Sharing out the kinetic energy in H₇⁶⁺ as a pentagonal umbrella

Nucleus 1 (charge 1) is at (0,0,0); nuclei 2–6 (charge 1) are at height z = −0.9, 1.275 from the z axis, at azimuths 0°, 72°, …, 288°; nucleus 7 (charge 1) is at (0,0,1.2). They are held fixed. An electron in ℝ³, at distances r₁, …, r₇ from them, has H = −½Δ − 1/r₁ − … − 1/r₇ in atomic units. How well do fragments of fewer than 7 nuclei bound its ground energy E from below?

Bounds are rounded outwards (lower ones down, upper ones up). Gaps, and the percentages of them closed, come from the printed bounds.

The point group C₅v makes the sites within {2–6} equivalent. The distances are
site | to 1 | to 2 | to 3 | to 4 | to 5 | to 6 | to 7
1 | 0 | 1.56 | 1.56 | 1.56 | 1.56 | 1.56 | 1.2
2 | 1.56 | 0 | 1.50 | 2.43 | 2.43 | 1.50 | 2.46
7 | 1.2 | 2.46 | 2.46 | 2.46 | 2.46 | 2.46 | 0

If H is an average of Hamiltonians with charges on fewer sites, E is at least the average of their ground energies, since H's ground state is a trial state for each of these fragments. If each fragment's weight is shared among its images under C₅v, it's enough to match the total charges 1 on {1}, 5 on {2–6} and 1 on {7}. Single atoms do best with charge 7 each and the weights 1/7, 5/7 and 1/7, which gives E ≥ −24.5. For more sites, a search with linear programs picks weights, and charges in steps of 0.5. Beyond pairs it skips some sets of sites, favouring the most spread out. Pairs are certified in spheroidal coordinates, larger fragments by Birman–Schwinger.

With nearest-neighbour pairs:
−½Δ − 3.5/r₁ − 3.5/r₇ (sites 1.2 apart) ≥ −9.55, weight 2/7
−½Δ − 3.5/r₂ − 3.5/r₃ (sites 1.50 apart) ≥ −8.72, weight 5/7
The charges add up: (2/7)(3.5) = 1 on {1}; (5/7)(7) = 5 on {2–6}; (2/7)(3.5) = 1 on {7}. So E ≥ −(2/7)(9.55) − (5/7)(8.72) ≥ −8.96.

With all pairs:
−½Δ − 3.5/r₁ − 3.5/r₂ (sites 1.56 apart) ≥ −8.59, weight 2/7
−½Δ − 3.5/r₂ − 3.5/r₄ (sites 2.43 apart) ≥ −7.59, weight 3/7
−½Δ − 3.5/r₂ − 3.5/r₇ (sites 2.46 apart) ≥ −7.57, weight 2/7
The charges add up: (2/7)(3.5) = 1 on {1}; (2/7)(3.5) + (3/7)(7) + (2/7)(3.5) = 5 on {2–6}; (2/7)(3.5) = 1 on {7}. So E ≥ −(2/7)(8.59) − (3/7)(7.59) − (2/7)(7.57) ≥ −7.87.

With triples:
−½Δ − 2/r₁ − 2.5/r₂ − 2.5/r₄ (sites 1.56, 1.56, 2.43 apart) ≥ −5.80, weight 1/2
−½Δ − 2/r₂ − 2/r₃ − 2.5/r₅ (sites 1.50, 2.43, 2.43 apart) ≥ −4.88, weight 1/13
−½Δ − 2/r₂ − 2/r₄ − 2/r₇ (sites 2.43, 2.46, 2.46 apart) ≥ −3.88, weight 3/26
−½Δ − 2.5/r₂ − 2.5/r₄ − 2.5/r₇ ≥ −5.35, weight 4/13
The charges add up: (1/2)(2) = 1 on {1}; (1/2)(5) + (1/13)(6.5) + (3/26)(4) + (4/13)(5) = 5 on {2–6}; (3/26)(2) + (4/13)(2.5) = 1 on {7}. So E ≥ −(1/2)(5.80) − (1/13)(4.88) − (3/26)(3.88) − (4/13)(5.35) ≥ −5.37.

With quadruples:
−½Δ − 1.5/r₁ − 1.5/r₂ − 1.5/r₃ − 2/r₅ (sites 1.56, 1.56, 1.56, 1.50, 2.43, 2.43 apart) ≥ −4.70, weight 12/35
−½Δ − 2/r₁ − 2/r₂ − 2/r₃ − 2.5/r₅ ≥ −6.64, weight 4/35
−½Δ − 1.5/r₁ − 2/r₂ − 2/r₄ − 1.5/r₇ (sites 1.56, 1.56, 1.2, 2.43, 2.46, 2.46 apart) ≥ −5.06, weight 6/35
−½Δ − 1.5/r₂ − 1.5/r₃ − 2/r₅ − 2/r₇ (sites 1.50, 2.43, 2.46, 2.43, 2.46, 2.46 apart) ≥ −4.35, weight 13/35
The charges add up: (12/35)(1.5) + (4/35)(2) + (6/35)(1.5) = 1 on {1}; (12/35)(5) + (4/35)(6.5) + (6/35)(4) + (13/35)(5) = 5 on {2–6}; (6/35)(1.5) + (13/35)(2) = 1 on {7}. So E ≥ −(12/35)(4.70) − (4/35)(6.64) − (6/35)(5.06) − (13/35)(4.35) ≥ −4.86.

All 7 nuclei together, with 16 Sturmian shells each, give −4.4926 ≤ E ≤ −4.4909 in 2.0 s. Gaps are measured from −4.4909.
fragments | site sets tried | lower | gap/(−E) | previous gap closed | added time
atoms | 3 | −24.5 | 446% | – | –
nearest-neighbour pairs | 2 | −8.96 | 100% | 78% | 80 ms
all pairs | 5 | −7.87 | 75% | 24% | 0.1 s
triples | 6 | −5.37 | 20% | 74% | 12 s
quadruples | 6 | −4.86 | 8.2% | 58% | 18 s

By weight, the chosen pairs are 2.19 apart, against 1.95 over all 21 pairs. Searching again without one pair and its equivalents takes −7.87 to −8.36 for {2,4}, −8.15 for {1,2} and −8.15 for {2,7}. The pair bound lets each fragment choose its own state, with these uncertified moments:
state | ⟨−½Δ⟩ | ⟨1/r⟩ at 1 | ⟨1/r⟩ at 2–6 | ⟨1/r⟩ at 7
{1,2}, charges 3.5, 3.5 | 5.50 | 2.01 | 2.01 | –
{2,4}, charges 3.5, 3.5 | 6.01 | – | 1.94 | –
{2,7}, charges 3.5, 3.5 | 6.01 | – | 1.94 | 1.94
all 7 | 0.95 | 1.20 | 0.725 | 0.615
On average they pay 5.86 of kinetic energy for 13.7 of attraction, where the real state pays 0.95 for 5.4.

The nuclei repel by at least 11.46, so the −8.96 from nearest-neighbour pairs, unlike the atoms' bound, puts this geometry above −0.5, the energy of hydrogen and 6 distant bare nuclei.